Raising a lower bound one operator at a time: 4 electrons in 5 orbitals of vinylborane with the three bonds at C1 each 40° out of plane

Vinylborane (C₂H₅B, SMILES C=CB, with its heavy atoms numbered from the left), with the three bonds at C1 each 40° out of plane. Bond lengths in Å: C1–C2 1.33. We keep 4 electrons in 5 localized RHF/def2-SVP orbitals, and freeze the other 18. Filled in the mean field: 1 = σ(C1–C2), 2 = σ′(C1–C2). Empty: 3 = p(B), 4 = π*(C1–C2), 5 = σ*(C1–C2).

Let a_p and b_p remove an up and a down electron from orbital p, and E_pq = a_p†a_q + b_p†b_q. Then H = Σ h_pq E_pq + ½ Σ (pq|rs) (E_pq E_rs − δ_qr E_ps) is defined by these rounded integrals, with h_pq = h_qp and (pq|rs) = (qp|rs) = (rs|pq). Any others are set to zero. That can drop small repulsion integrals, apart from their mean field, which we add to h. With that and the rounding, this H is only a model of the active space. Energies are in millihartree.
h11 = −2446, h22 = −1789, h33 = −780, h44 = −1480, h55 = −1256, h12 = −63, h13 = −56, h14 = −11, h15 = −110, h23 = 103, h24 = −38, h25 = 63, h34 = 106, h35 = −45, h45 = 134
(11|11) = 730, (11|22) = 450, (11|33) = 253, (11|44) = 504, (11|55) = 659, (22|22) = 489, (22|33) = 212, (22|44) = 436, (22|55) = 456, (33|33) = 477, (33|44) = 258, (33|55) = 254, (44|44) = 520, (44|55) = 514, (55|55) = 651
(12|12) = 40, (13|13) = 5, (14|14) = 23, (15|15) = 143, (23|23) = 12, (24|24) = 109, (25|25) = 29, (34|34) = 8, (35|35) = 3, (45|45) = 36
(11|12) = 56, (11|13) = 27, (11|14) = 10, (11|15) = 6, (11|23) = −33, (11|24) = −13, (11|25) = −46, (11|34) = 4, (11|45) = 21, (22|12) = 7, (22|13) = 14, (22|14) = −19, (22|15) = 51, (22|23) = −41, (22|24) = 64, (22|25) = 2, (22|34) = −16, (22|35) = 4, (22|45) = 28, (33|12) = 7, (33|13) = −15, (33|14) = 6, (33|15) = −27, (33|23) = 33, (33|24) = −34, (33|25) = −10, (33|34) = 15, (33|35) = −3, (33|45) = −5, (44|12) = 35, (44|13) = 10, (44|14) = −6, (44|15) = −24, (44|23) = −31, (44|24) = −35, (44|25) = −24, (44|34) = 9, (44|45) = 20, (55|12) = 42, (55|13) = 25, (55|14) = 10, (55|23) = −34, (55|24) = −8, (55|25) = −35, (55|34) = 4, (55|35) = −2, (55|45) = 16
(12|13) = −5, (12|15) = −27, (12|24) = −38, (12|25) = −2, (12|34) = 9, (12|35) = −3, (12|45) = 24, (13|15) = 4, (13|23) = −5, (13|24) = 10, (13|25) = −3, (13|34) = −2, (13|45) = −6, (14|15) = −4, (14|23) = 5, (14|24) = −6, (14|25) = 12, (14|35) = −5, (14|45) = −7, (15|23) = −11, (15|24) = 76, (15|25) = 15, (15|34) = −22, (15|35) = 12, (15|45) = 14, (23|24) = −15, (23|34) = 3, (23|45) = −4, (24|25) = 16, (24|34) = −25, (24|35) = 4, (24|45) = −4, (25|34) = −4, (25|35) = −3, (25|45) = 4, (34|35) = −2

E₀ is the lowest energy of this finite-basis H for 4 electrons with total spin 0. ⟨H⟩ is linear in the moments γ_pq = ⟨E_pq⟩ and Γ(pq|rs) = ⟨E_pq E_rs⟩ − δ_qr γ_ps, the spin-free one- and two-electron reduced density matrices (RDMs). As H is real, we can take the state to be real, with γ_pq = γ_qp and Γ(pq|rs) = Γ(rs|pq) = Γ(qp|sr). Minimizing ⟨H⟩ over all values of the moments that meet a chosen set of necessary conditions is a semidefinite program, and gives a lower bound (the variational 2-RDM method, or bootstrap).

Our operators are the excitations E_pq, the triplet excitations M_pq = √6 b_p†a_q, the singlet pairs S_pq = b_q a_p + b_p a_q, the triplet pairs T_pq = √6 a_q a_p, the hole pairs S† and T†, and c_p = √2 a_p and c†. The square roots only clear fractions. Averaging a state over all directions of its spin leaves γ and Γ unchanged, so we always do so, for trial states too. Then γ and Γ determine the averages of our operators' products. Normal ordering gives
⟨E_pq†E_rs⟩ = δ_pr γ_qs + Γ(qp|rs)
⟨M_pq†M_rs⟩ = 3δ_pr γ_qs − Γ(qp|rs) − 2Γ(qs|rp)
⟨S_pq†S_rs⟩ = Γ(pr|qs) + Γ(ps|qr)
⟨T_pq†T_rs⟩ = Γ(pr|qs) − Γ(ps|qr)
For holes, add 2δ_pq w_rs + 2δ_rs w_pq − δ_ps w_rq − δ_rq w_ps to each Γ(pq|rs), where w = δ − γ.

The N-representability conditions that we impose are:
- Sum rules, two for the number of electrons and one for the total spin: Σ γ_pp = 4, Σ_r Γ(pq|rr) = 3γ_pq and Σ_r Γ(pr|rq) = 0.
- Box bounds: 0 ≤ γ_pp ≤ 2, 0 ≤ Γ(pp|qq) ≤ 4, and any other γ is within ±1 and Γ within ±2.
- ⟨A†A⟩ ≥ 0 for each single operator A above.
- The square O†O has ⟨O†O⟩ ≥ 0 for every real combination O of the operators in a chosen basis, so that their moment matrix ⟨A†B⟩ is positive semidefinite. It has a block for each type of operator, and the constant 1 counts as type E. Complete blocks give the P (S, T), Q (S†, T†) and G (E, M) conditions.

This H is small enough to diagonalize, so we do that first. To make a trial state, we take the main kets of the exact lowest state, and optimize and round their amplitudes. This trial state, which we don't normalize, gives an upper bound. In its kets, pq creates the singlet pair a_p†b_q† + a_q†b_p†, and pp creates a_p†b_p†.
ψ = 500|11 22⟩ − 66|11 44⟩ − 29|22 55⟩ − 20|11 24⟩ + 19|11 34⟩ − 14|15 24⟩ − 9|11 33⟩ + 8|11 25⟩ − 7|11 55⟩ + 7|12 45⟩ − 7|22 44⟩ + 6|11 23⟩ + 5|11 45⟩ − 5|12 44⟩ + 5|22 45⟩ + 5|44 55⟩ − 4|11 35⟩ + 4|12 34⟩ + 4|14 22⟩ − 4|15 44⟩ − 2|12 33⟩ − 2|12 35⟩ − 2|13 24⟩ + 2|15 23⟩ − 2|22 35⟩ − 2|34 55⟩ − |14 55⟩
Its energy is U ≈ −5566.837, and its correlation energy, counted from its first ket, is 36. The orbitals hold 1.99, 1.95, 0.00, 0.05 and 0.01 electrons. By the gap we mean U minus the lower bound, and by a gain or loss a rise or fall of the lower bound. We also solve with complete blocks beforehand, and use that bound and E₀ to judge our progress and decide when to stop.

We start with the operators that come nearest to annihilating ψ, those whose ⟨A†A⟩ in ψ is under 0.7 times its average over all states with this number and spin:
Block E: all but the constant, E11, E22, E31, E32, E41, E42, E51 and E52
Block M: all but M31, M32, M41, M42, M51 and M52
Block S: all but S11, S12 and S22
Block S†: all but S33†, S34†, S35†, S44†, S45† and S55†
Block T: all but T12
Block T†: all but T34†, T35† and T45†
Block c: c3, c4, c5
Block c†: c1†, c2†
The bound is then −6907.

At each step we look for single operators or small groups that would rule out the current minimizer, and shortlist them, mainly by cheap estimates that use ψ. We try each candidate by solving again, and keep the one that raises the bound most per operator. Those that we show or work through are picked afterwards: the winner, and a sample that favours large gains and violations. Choices are made before rounding, and ties or very near ties are broken arbitrarily. Gains, losses and computed bounds follow from the rounded gaps, so a very small gain or loss shows as zero. Moments, matrix entries, weights and other diagnostics are each rounded from unrounded values, so they can disagree in the last digits, or show as zero when small. Numbers are computed in floating point unless they are called proved. Proved bounds are rounded outwards, and the windows between them come from the printed numbers, as do percentages. By the minimizer we mean the optimal moments, taken near their analytic centre if they aren't unique.

The dual solution is a certificate: it writes ⟨H⟩ as the bound plus nonnegative terms, such as weighted squares. A term's slack is its value in ψ, so the slacks add up to the gap and show where the bound, or ψ, falls short. In a tight certificate, an operator's square can therefore have a large weight only if the operator nearly annihilates ψ. A certificate's split into squares isn't unique, so squares that we quote in different places can come from different splits.

Step 1. The gap is 1340. We try 37 candidates, and show 8.
Slack in each block or other part of the certificate, leaving out any that rounds to zero: box bounds 1309, single operators 9, E 8, M 5, S 3, S† 3, T 2, T† 1.
Terms with most slack, taking at most one from each block: 152(2 + Γ(15|24)) has 283; 143(2 + Γ(15|15)) has 270.
(a) The minimizer has Γ(13|15) = −2 (−0.01 in ψ; coefficient 8 in ⟨H⟩, counting every term with this moment) and Γ(14|15) = 2 (0.02 in ψ; coefficient −8 in ⟨H⟩). For A = E13, B = E14 and C = E51,
⟨A†A⟩ = γ33 + Γ(13|31) = 0
⟨A†B⟩ = γ34 + Γ(13|41) = 0, ⟨B†B⟩ = γ44 + Γ(14|41) = 0
⟨A†C⟩ = Γ(13|15) = −2, ⟨B†C⟩ = Γ(14|15) = 2, ⟨C†C⟩ = γ11 + Γ(15|51) = 2
So O = A − B + C has ⟨O†O⟩ = −6.0, against 1.9 in ψ.
Adding E51 would constrain Γ(15|24), Γ(15|15), Γ(15|25), Γ(15|23) and 2 more, whose box-bound terms have slack 283 + 270 + 60 + 43 + 32 = 688. It gains 662.
(b) The minimizer has Γ(15|23) = 2 (0.02 in ψ; coefficient −22 in ⟨H⟩) and Γ(15|24) = −2 (−0.14 in ψ; coefficient 152 in ⟨H⟩). For A = M13, B = M14 and C = M52,
⟨A†A⟩ = 3γ33 − 2Γ(11|33) − Γ(13|31) = 0
⟨A†B⟩ = 3γ34 − 2Γ(11|34) − Γ(13|41) = 0, ⟨B†B⟩ = 3γ44 − 2Γ(11|44) − Γ(14|41) = 0
⟨A†C⟩ = −Γ(13|25) − 2Γ(15|23) = −6, ⟨B†C⟩ = −Γ(14|25) − 2Γ(15|24) = 6, ⟨C†C⟩ = 3γ22 − 2Γ(22|55) − Γ(25|52) = 6
So O = A − B + C has ⟨O†O⟩ = −18, against 5.3 in ψ.
Adding M52 would constrain Γ(15|24), Γ(24|25), Γ(15|25), Γ(25|25) and 3 more, whose box-bound terms have slack 283 + 65 + 60 + 57 + 104 = 569. It gains 439.
(c) The minimizer has Γ(14|23) = −2 (−0.01 in ψ; coefficient 10 in ⟨H⟩), Γ(13|24) = −2 (−0.03 in ψ; coefficient 20 in ⟨H⟩), γ22 = 2, γ33 = 0, Γ(11|33) = 0, Γ(13|31) = 0, Γ(22|44) = 0 and Γ(24|42) = 0. For O = M13 − 0.6 M42,
⟨O†O⟩ = [3γ33 − 2Γ(11|33) − Γ(13|31)] + 0.36[3γ22 − 2Γ(22|44) − Γ(24|42)] + 1.2[Γ(13|24) + 2Γ(14|23)] = 0.00 + 2.16 − 7.20 = −5.04, against 2.0 in ψ.
Adding M42 would constrain Γ(15|24), Γ(24|24), Γ(24|25), Γ(23|24) and 4 more, whose box-bound terms have slack 283 + 190 + 65 + 58 + 132 = 728. It gains 452.
Gains from other candidates: E32, E42 and E51 → 1141; E42 → 667; M32 → 183; M51 → 459; S55† → 386.
We keep E42, which moves an electron from σ′(C1–C2) to π*(C1–C2).

Step 2. The gap is 673. We try 33 candidates, and show 10.
Slack by part: box bounds 643, E 19, M 6, S 2, S† 2, T 1.
Terms with most slack: 143(2 + Γ(15|15)) has 270; 30(2 + Γ(15|25)) has 60; 29(2 + Γ(25|25)) has 57.
(a) The minimizer has Γ(13|15) = −2 (−0.01 in ψ; coefficient 8 in ⟨H⟩) and Γ(15|15) = −2 (−0.12 in ψ; coefficient 143 in ⟨H⟩). For A = M13, B = M15 and C = M51,
⟨A†A⟩ = 3γ33 − 2Γ(11|33) − Γ(13|31) = 0.00
⟨A†B⟩ = 3γ35 − 2Γ(11|35) − Γ(13|51) = 0.00, ⟨B†B⟩ = 3γ55 − 2Γ(11|55) − Γ(15|51) = 0.00
⟨A†C⟩ = −3Γ(13|15) = 6, ⟨B†C⟩ = −3Γ(15|15) = 6, ⟨C†C⟩ = 3γ11 − 2Γ(11|55) − Γ(15|51) = 5.93
So O = A + B − C has ⟨O†O⟩ = −18, against 5.2 in ψ.
Adding M51 would constrain Γ(15|15), Γ(15|25), Γ(14|25), Γ(15|23) and 4 more, whose box-bound terms have slack 270 + 60 + 49 + 43 + 46 = 468. It gains 419.
(b) The minimizer has Γ(15|25) = −2 (0.00 in ψ; coefficient 30 in ⟨H⟩) and Γ(15|15) = −2 (−0.12 in ψ; coefficient 143 in ⟨H⟩). For A = S11†, B = S12† and C = S55†,
⟨A†A⟩ = 4 − 4γ11 + 2Γ(11|11) = 0.00
⟨A†B⟩ = −2γ12 + 2Γ(11|12) = 0.00, ⟨B†B⟩ = 2 − γ11 − γ22 + Γ(11|22) + Γ(12|21) = 0.00
⟨A†C⟩ = 2Γ(15|15) = −4, ⟨B†C⟩ = 2Γ(15|25) = −4, ⟨C†C⟩ = 4 − 4γ55 + 2Γ(55|55) = 3.95
So O = A + B + C has ⟨O†O⟩ = −12, against 3.5 in ψ.
Adding S55† would constrain Γ(15|15), Γ(15|25) and Γ(25|25), whose box-bound terms have slack 270 + 60 + 57 = 387. It gains 379.
Gains from other candidates: E11 → 4; E51 → 408; M31 → 110; M52 → 212; S11 → 352; S12 → 175; S35† → 41; T35† → 2.
We keep M51, which moves an electron from σ(C1–C2) to σ*(C1–C2) and flips its spin.

Step 3. The gap is 253.8. We try 26 candidates, and show 10.
Slack by part: box bounds 214, E 20, M 16, S 2, S† 1, T 1.
Terms with most slack: 29(2 + Γ(25|25)) has 57; 23(2 + Γ(14|14)) has 45.
(a) The minimizer has Γ(13|23) = 2 (0.01 in ψ; coefficient −10 in ⟨H⟩) and Γ(14|23) = −2 (−0.01 in ψ; coefficient 10 in ⟨H⟩). For A = E13, B = E14 and C = E32,
⟨A†A⟩ = γ33 + Γ(13|31) = 0.00
⟨A†B⟩ = γ34 + Γ(13|41) = 0.00, ⟨B†B⟩ = γ44 + Γ(14|41) = 0.01
⟨A†C⟩ = Γ(13|23) = 2, ⟨B†C⟩ = Γ(14|23) = −2, ⟨C†C⟩ = γ22 + Γ(23|32) = 1.91
So O = A − B − C has ⟨O†O⟩ = −6.1, against 1.9 in ψ.
Adding E32 would constrain Γ(15|23), Γ(23|23), Γ(13|23) and Γ(14|23), whose box-bound terms have slack 38 + 24 + 20 + 20 = 102. It gains 103.0.
(b) The minimizer has Γ(13|13) = −2 (0.00 in ψ; coefficient 5 in ⟨H⟩) and Γ(13|23) = 2 (0.01 in ψ; coefficient −10 in ⟨H⟩). For A = M13, B = M23 and C = M31,
⟨A†A⟩ = 3γ33 − 2Γ(11|33) − Γ(13|31) = 0.00
⟨A†B⟩ = −2Γ(12|33) − Γ(13|32) = −0.01, ⟨B†B⟩ = 3γ33 − 2Γ(22|33) − Γ(23|32) = 0.02
⟨A†C⟩ = −3Γ(13|13) = 6, ⟨B†C⟩ = −3Γ(13|23) = −6, ⟨C†C⟩ = 3γ11 − 2Γ(11|33) − Γ(13|31) = 5.82
So O = A − B − C has ⟨O†O⟩ = −18, against 5.9 in ψ.
Adding M31 would constrain Γ(15|23), Γ(13|23), Γ(14|23) and Γ(13|13), whose box-bound terms have slack 38 + 20 + 20 + 10 = 88. It gains 84.5.
Gains from other candidates: E31 → 55.2; E52 → 84.8; M32 → 65.3; M52 → 99.0; S12 → 77.3; S22 → 90.1; S33† → 50.7; T12 → 52.9.
We keep E32, which moves an electron from σ′(C1–C2) to p(B).

Step 4. The gap is 150.8. We try 26 candidates, and show 8.
Terms with most slack: 29(2 + Γ(25|25)) has 57; 23(2 + Γ(14|14)) has 45.
(a) The minimizer has Γ(25|25) = −2 (−0.03 in ψ; coefficient 29 in ⟨H⟩), γ22 = 1.90, γ55 = 0.04, Γ(22|22) = 1.82 and Γ(55|55) = 0.01. For O = S22† + 0.6 S55†,
⟨O†O⟩ = [4 − 4γ22 + 2Γ(22|22)] + 0.36[4 − 4γ55 + 2Γ(55|55)] + 2.4Γ(25|25) = 0.04 + 1.39 − 4.80 = −3.37, against 1.4 in ψ.
Adding S55† would constrain Γ(25|25), whose box-bound term has slack 57. It gains 58.7.
(b) For O = S55 + 0.6 S22,
⟨O†O⟩ = 2Γ(55|55) + 0.72Γ(22|22) + 2.4Γ(25|25) = 0.02 + 1.31 − 4.80 = −3.47, against 1.3 in ψ.
Adding S22 would constrain Γ(25|25), whose box-bound term has slack 57. It gains 64.7.
(c) The minimizer has Γ(22|55) = 0.07 and Γ(25|52) = −0.03. For O = M25 − 0.6 M52,
⟨O†O⟩ = [3γ55 − 2Γ(22|55) − Γ(25|52)] + 0.36[3γ22 − 2Γ(22|55) − Γ(25|52)] + 3.6Γ(25|25) = 0.01 + 2.01 − 7.20 = −5.18, against 2.0 in ψ.
Adding M52 would constrain Γ(25|25), whose box-bound term has slack 57. It gains 61.9.
Gains from other candidates: E52 → 58.6; M41 → 49.7; S11 → 57.3; S33† → 9.7; S44† → 50.5.
We keep S22, which takes a singlet pair from σ′(C1–C2). To see why S44 and S22 go together, note that S44|11 44⟩ = S22|11 22⟩. These kets have amplitudes −66 and 500 in ψ, so they cancel in S44 + 0.13 S22. Its square averages to 0.0021 in ψ, against 0.070 for S44 alone. The new certificate has S22 in the square of S44 + 0.53 S55 + 0.46 S45 + 0.2 S22 + …, with weight 70, and its cross terms with S22 supply all of the coefficient 29 of Γ(25|25) in ⟨H⟩.

Step 5. The gap is 86.1. We try 24 candidates, and show 8.
(a) The minimizer has Γ(13|13) = −2 (0.00 in ψ; coefficient 5 in ⟨H⟩), Γ(11|11) = 1.91 and Γ(33|33) = 0.00. For O = S33 + 0.6 S11,
⟨O†O⟩ = 2Γ(33|33) + 0.72Γ(11|11) + 2.4Γ(13|13) = 0.00 + 1.38 − 4.80 = −3.42, against 1.4 in ψ.
Adding S11 would constrain Γ(14|14) and Γ(13|13), whose box-bound terms have slack 45 + 10 = 55. It gains 58.2.
(b) The minimizer has Γ(14|14) = −2 (−0.03 in ψ; coefficient 23 in ⟨H⟩), γ11 = 1.95, γ44 = 0.06 and Γ(44|44) = 0.04. For O = S11† + 0.6 S44†,
⟨O†O⟩ = [4 − 4γ11 + 2Γ(11|11)] + 0.36[4 − 4γ44 + 2Γ(44|44)] + 2.4Γ(14|14) = 0.02 + 1.38 − 4.80 = −3.40, against 1.3 in ψ.
Adding S44† would constrain Γ(14|14), whose box-bound term has slack 45. It gains 47.1.
Gains from other candidates: E31 → 11.1; E41 → 46.8; M31 → 10.7; M41 → 50.3; S33† → 9.8; S33† and S44† → 57.2.
We keep S11, which takes a singlet pair from σ(C1–C2). Note that S55|22 55⟩ = S11|11 22⟩. These kets have amplitudes −29 and 500 in ψ, so they cancel in S55 + 0.058 S11. Its square averages to 0.00090 in ψ, against 0.014 for S55 alone. The new certificate has S11 in the square of S55 + 0.36 S44 − 0.27 S15 + 0.14 S11 + …, with weight 112, and its cross terms with S11 supply all of the coefficient 23 of Γ(14|14) in ⟨H⟩.

Step 6. The gap is 27.89. We try 23 candidates.
Slack by part: E 12.0, M 10.4, S 3.9, S† 1.4, T 0.2.
The off-diagonal moments that lower the minimizer's energy most, relative to ψ, are Γ(15|24) = −0.27 (−0.14 in ψ; coefficient 152 in ⟨H⟩), Γ(15|15) = −0.25 (−0.12 in ψ; coefficient 143 in ⟨H⟩), Γ(14|25) = −0.20 (0.03 in ψ; coefficient 24 in ⟨H⟩) and γ25 = −0.004 (0.030 in ψ; coefficient 126 in ⟨H⟩).
As a check, we then solve for each operator not yet in block E, with these gains: the constant → 0.29; E11 → 0.25; E22 → 0.35; E31 → 0.84; E41 → 1.77; E51 → 14.91; E52 → 2.35.
And for each not yet in block M: M31 → 0.33; M32 → 1.15; M41 → 4.92; M42 → 5.20; M52 → 5.16.
And for each not yet in block S: S12 → 9.40.
And for each not yet in block S†: S33† → 0.05; S34† → 0.34; S35† → 0.08; S44† → 2.24; S45† → 1.40; S55† → 4.61.
And for each not yet in block T: T12 → 0.09.
The best of these is also the best of our candidates. We keep E51, which moves an electron from σ(C1–C2) to σ*(C1–C2).

If a square averages to −v at the minimizer, forcing it up to zero should raise the bound by about kv²/2, where k is its stiffness. A new operator often gains more than that, since it allows other squares too. One extra solve gives the stiffness of every square: 1/k = gᵀ(∇²Φ)⁻¹g, where g is the gradient of that average with respect to the independent moments, and Φ = −μ Σ log det is the interior-point solver's barrier, summed over the blocks and scalar inequalities, at the central path's point with μ = gap/200. These estimates can be a poor guide, so we leave them out at steps where box bounds account for much of the gap, and out of a step's table, or its set of worked examples, if that has an estimate far above the gap.

Step 7. The gap is 12.98. We try 20 candidates, and show 8.
(a) The minimizer has Γ(14|25) = −0.34 (0.03 in ψ; coefficient 24 in ⟨H⟩). For A = M15, B = M24, C = M42 and D = M51,
⟨A†A⟩ = 3γ55 − 2Γ(11|55) − Γ(15|51) = 0.04
⟨A†B⟩ = −2Γ(12|45) − Γ(15|42) = 0.04, ⟨B†B⟩ = 3γ44 − 2Γ(22|44) − Γ(24|42) = 0.18
⟨A†C⟩ = −2Γ(14|25) − Γ(15|24) = 0.82, ⟨B†C⟩ = −3Γ(24|24) = 0.94, ⟨C†C⟩ = 3γ22 − 2Γ(22|44) − Γ(24|42) = 5.74
⟨A†D⟩ = −3Γ(15|15) = 0.41, ⟨B†D⟩ = −2Γ(14|25) − Γ(15|24) = 0.82, ⟨C†D⟩ = −2Γ(12|45) − Γ(15|42) = 0.04, ⟨D†D⟩ = 3γ11 − 2Γ(11|55) − Γ(15|51) = 5.91
So O = A + 0.9B − 0.3C − 0.2D has ⟨O†O⟩ = −0.44, against 0.28 in ψ.
Adding M42 would give the enlarged matrix the lowest eigenvalue −0.25, whose eigenvector's square has stiffness 120, which suggests a gain of 3.8. It gains 5.33.
(b) The minimizer has Γ(14|25) = −0.34 (0.03 in ψ; coefficient 24 in ⟨H⟩), Γ(11|22) = 3.82, Γ(12|21) = −1.89, Γ(15|24) = −0.15, Γ(44|55) = 0.01 and Γ(45|54) = 0.00. For O = S45 + 0.2 S12,
⟨O†O⟩ = [Γ(44|55) + Γ(45|54)] + 0.04[Γ(11|22) + Γ(12|21)] + 0.4[Γ(14|25) + Γ(15|24)] = 0.010 + 0.077 − 0.196 = −0.109, against 0.041 in ψ.
Adding S12 would give eigenvalue −0.14 and stiffness 380, so we expect 3.7. It gains 7.54.
(c) The minimizer has Γ(14|25) = −0.34 (0.03 in ψ; coefficient 24 in ⟨H⟩) and Γ(11|22) = 3.82 (3.88 in ψ). For A = S12† and B = S45†,
⟨A†A⟩ = 2 − γ11 − γ22 + Γ(11|22) + Γ(12|21) = 0.03
⟨A†B⟩ = Γ(14|25) + Γ(15|24) = −0.49, ⟨B†B⟩ = 2 − γ44 − γ55 + Γ(44|55) + Γ(45|54) = 1.92
So O = A + 0.2B has ⟨O†O⟩ = −0.089, against 0.042 in ψ.
Adding S45† would give eigenvalue −0.093 and stiffness 360, so we expect 1.6. It gains 2.54.
Gains from other candidates: E22 → 0.75; E41 → 3.03; M41 → 2.79; S55† → 1.07; T12 → 0.40.
We keep S12, which takes a singlet pair from σ(C1–C2) and σ′(C1–C2). Note that S45|15 24⟩ = S12|11 22⟩ and S45|12 45⟩ = −2 S12|11 22⟩. In ψ, |15 24⟩, |12 45⟩ and |11 22⟩ have amplitudes −14, 7 and 500, so they cancel in S45 + 0.056 S12. Its square averages to 0.0011 in ψ, against 0.0072 for S45 alone. The new certificate has S12 in the square of S45 + 0.45 S34 − 0.31 S44 + 0.1 S12 + …, with weight 123, and its cross terms with S12 supply all of the coefficient 24 of Γ(14|25) in ⟨H⟩.

Step 8. The gap is 5.44. We try 24 candidates, and show 9.
Slack by part: E 1.4, M 1.7, S 1.0, S† 0.8, T 0.5.
(a) The minimizer has Γ(14|22) = 0.08 (0.03 in ψ; coefficient −38 in ⟨H⟩) and Γ(22|45) = −0.0083 (−0.0053 in ψ; coefficient 56 in ⟨H⟩). For A = T24, B = T25 and C = T12,
⟨A†A⟩ = Γ(22|44) − Γ(24|42) = 0.00495
⟨A†B⟩ = Γ(22|45) − Γ(24|52) = −0.0127, ⟨B†B⟩ = Γ(22|55) − Γ(25|52) = 0.040
⟨A†C⟩ = Γ(12|24) − Γ(14|22) = −0.110, ⟨B†C⟩ = Γ(12|25) − Γ(15|22) = 0.038, ⟨C†C⟩ = Γ(11|22) − Γ(12|21) = 5.78
So O = A + 0.3B + 0.02C has ⟨O†O⟩ = −0.00070, against 0.0033 in ψ.
Adding T12 would give eigenvalue −0.0029 and stiffness 13000, so we expect 0.05. It gains 0.12.
(b) The minimizer has Γ(14|41) = −0.050 (−0.045 in ψ; coefficient 23 in ⟨H⟩) and Γ(14|22) = 0.08 (0.03 in ψ; coefficient −38 in ⟨H⟩). For A = E14, B = E15, C = E24 and D = E22,
⟨A†A⟩ = γ44 + Γ(14|41) = 0.0030
⟨A†B⟩ = γ45 + Γ(14|51) = −0.00513, ⟨B†B⟩ = γ55 + Γ(15|51) = 0.0227
⟨A†C⟩ = Γ(14|42) = −0.0049, ⟨B†C⟩ = Γ(15|42) = 0.0316, ⟨C†C⟩ = γ44 + Γ(24|42) = 0.0585
⟨A†D⟩ = Γ(14|22) = 0.075, ⟨B†D⟩ = Γ(15|22) = −0.029, ⟨C†D⟩ = γ24 + Γ(22|24) = −0.178, ⟨D†D⟩ = γ22 + Γ(22|22) = 3.87
So O = A + 0.7B − 0.4C − 0.03D has ⟨O†O⟩ = −0.0015, against 0.0021 in ψ.
Adding E22 would give eigenvalue −0.0093 and stiffness 12000, so we expect 0.52. It gains 0.85.
Gains from other candidates: E11 → 0.78; M41 → 0.10; M41 and M52 → 0.26; S44† → 0.33; S44† and S55† → 1.14; S55† → 0.57; T45† → 0.02.
We keep E22, which counts the electrons in σ′(C1–C2).

Step 9. The gap is 4.59. We try 24 candidates, and show 10.
add | lowest eigenvector of the enlarged matrix | eigenvalue −v | eigenvector's square in ψ | k | kv²/2 | gain
1 | 0.4 E15 + 0.3 E22 + 0.3 E45 − 0.6 + … | −0.0024 | 0.0013 | 150000 | 0.43 | 0.66
E11 | 0.4 E22 − 0.4 E11 + 0.4 E15 − 0.3 E55 + … | −0.0070 | 0.0020 | 16000 | 0.39 | 0.66
E52 | 0.7 E25 + 0.4 E14 − 0.3 E45 + 0.03 E52 + … | −0.0017 | 0.0017 | 65000 | 0.09 | 0.16
M31 | 0.7 M15 + 0.4 M13 − 0.4 M22 − 0.01 M31 + … | −0.00054 | 0.0065 | 27000 | <0.01 | 0.02
M42 | 0.8 M15 + 0.4 M24 + 0.3 M25 − 0.08 M42 + … | −0.0079 | 0.0060 | 2600 | 0.08 | 0.18
S34†, S44†, S55† | 0.8 S11† + 0.6 S22† + 0.1 S44† + 0.07 S55† + … | −0.050 | 0.0069 | 900 | 1.1 | 1.45
S44† | 0.7 S11† + 0.7 S22† + 0.1 S44† − 0.1 S15† + … | −0.022 | 0.019 | 1200 | 0.29 | 0.37
S44†, S55† | 0.8 S11† + 0.6 S22† + 0.1 S44† + 0.07 S55† + … | −0.042 | 0.010 | 1100 | 1.0 | 1.26
S55† | 0.9 S11† + 0.3 S22† + 0.2 S12† + 0.07 S55† + … | −0.013 | 0.0082 | 4500 | 0.38 | 0.51
T12 | 0.7 T24 − 0.6 T15 + 0.3 T13 + 0.017 T12 + … | −0.0013 | 0.0029 | 45000 | 0.04 | 0.07
We keep the constant.

In tables, O combines the new operators, and perhaps some already in the basis, so that its square has a negative average at the minimizer.

Steps 10 to 15, showing only what we keep:
step | gap | add | O | ⟨O†O⟩ | in ψ | gain
10 | 3.93 | E41 | E14 − 0.5 E45 − 0.4 E12 − 0.3 E21 + 0.05 E41 | −0.0027 | 0.0059 | 0.45
11 | 3.48 | M42 | M15 + 0.7 M24 − 0.1 M42 − 0.1 M51 | −0.018 | 0.015 | 0.59
12 | 2.886 | S55† | S11† + 0.3 S22† + 0.08 S55† | −0.010 | 0.015 | 0.541
13 | 2.345 | S44† | S11† + 0.7 S22† + 0.1 S44† + 0.1 S55† | −0.019 | 0.014 | 0.469
14 | 1.876 | M32 | M24 + 0.9 M15 + 0.3 M25 − 0.15 M42 − 0.08 M51 + 0.05 M32 | −0.0074 | 0.0041 | 0.216
15 | 1.660 | E31 | (no short one found with round coefficients and a sizeable violation) | – | – | 0.209

With 15 operators added, the bound is −5568.288 and the gap is 1.451. We stop here, because little is left to gain in this way.

To judge what completing one block would gain, we can add up kv²/2 over the negative eigenvectors that it would have at the last minimizer:
block | lowest eigenvalue | Σ kv²/2 | gain
E | −0.0010 | 0.040 | 0.077
M | −0.0014 | 0.030 | 0.059
S† | −0.0043 | 0.12 | 0.144
T | −0.00079 | 0.026 | 0.045
T† | 0.0005 | 0 | 0.000
Completing every block, which gives all of P, Q and G, would leave a gap of 1.208. Adding the T1 and T2 conditions as well, ⟨O†O + OO†⟩ ≥ 0 for every cubic O, would leave 0.192.

A cheaper search takes the candidate with the highest score per operator at each step, without trying the others. Let −v be the lowest eigenvalue that the candidate's block would have at the minimizer, and s the average in ψ of that eigenvector's square. To offset the factors √6, we divide the violations in blocks M, T and T† by 3 before comparing them. From the same start, each score picks up to 13 operators, and stops sooner if it finds no candidate that fits. These are its picks, and the gap after each:
By the violation v: S12 → 1072; S22 → 666; S11 → 309; E42 → 52.1; E51 → 7.32; S55† → 6.42; S44† → 5.88; E22 → 5.17; E32 → 3.56; S34† → 3.38; M42 and M51 → 2.359; S45† → 2.273.
By the relative violation v/(v + s): S12 → 1072; E42 → 498; S11 → 147.1; S22 → 52.1; E51 → 7.32; M51 → 6.62; S55† → 6.16; S44† → 5.58; M42 → 5.36; M32 → 5.24; the constant → 4.31; E32 → 2.394; S34† → 2.198.
By their product v²/(v + s): S12 → 1072; S22 → 666; S11 → 309; E42 → 52.1; E51 → 7.32; S55† → 6.42; S44† → 5.88; E22 and E32 → 3.56; M42 and M51 → 2.617; S34† → 2.359; S45† → 2.273.
The search above left 1.876 after 13 operators.

The sum-of-squares certificate for the conditions that we chose, rounded to rational numbers and verified in exact arithmetic, proves E₀ ≥ −5568.289. These are some of its main squares:
weight | operator | slack
527 | E15 + 0.21 E24 + 0.14 E25 − 0.12 + … | 0.26
172 | E24 − 0.46 E43 + 0.34 E25 − 0.6 + … | 0.19
119 | E45 − 0.47 E12 + 0.45 E44 − 0.64 + … | 0.27
82 | S55 + 0.44 S44 + 0.17 S45 + 0.08 S22 + … | 0.05
43 | E53 + 0.71 E33 + 0.69 E44 − 1.34 + … | 0.04
34 | M24 + 0.86 M15 − 0.35 M43 + 0.33 M25 + … | 0.09
Since E15 takes an electron from the nearly empty σ*(C1–C2), it nearly annihilates ψ, and its square averages to only 0.017 there.

With the trial state, we have proved −5568.289 ≤ E₀ ≤ −5566.837, a window of 1.452, or 4.0% of ψ's correlation energy. Our earlier diagonalization gave E₀ ≈ −5567.021, so the lower bound is off by 1.268 and the upper by 0.184.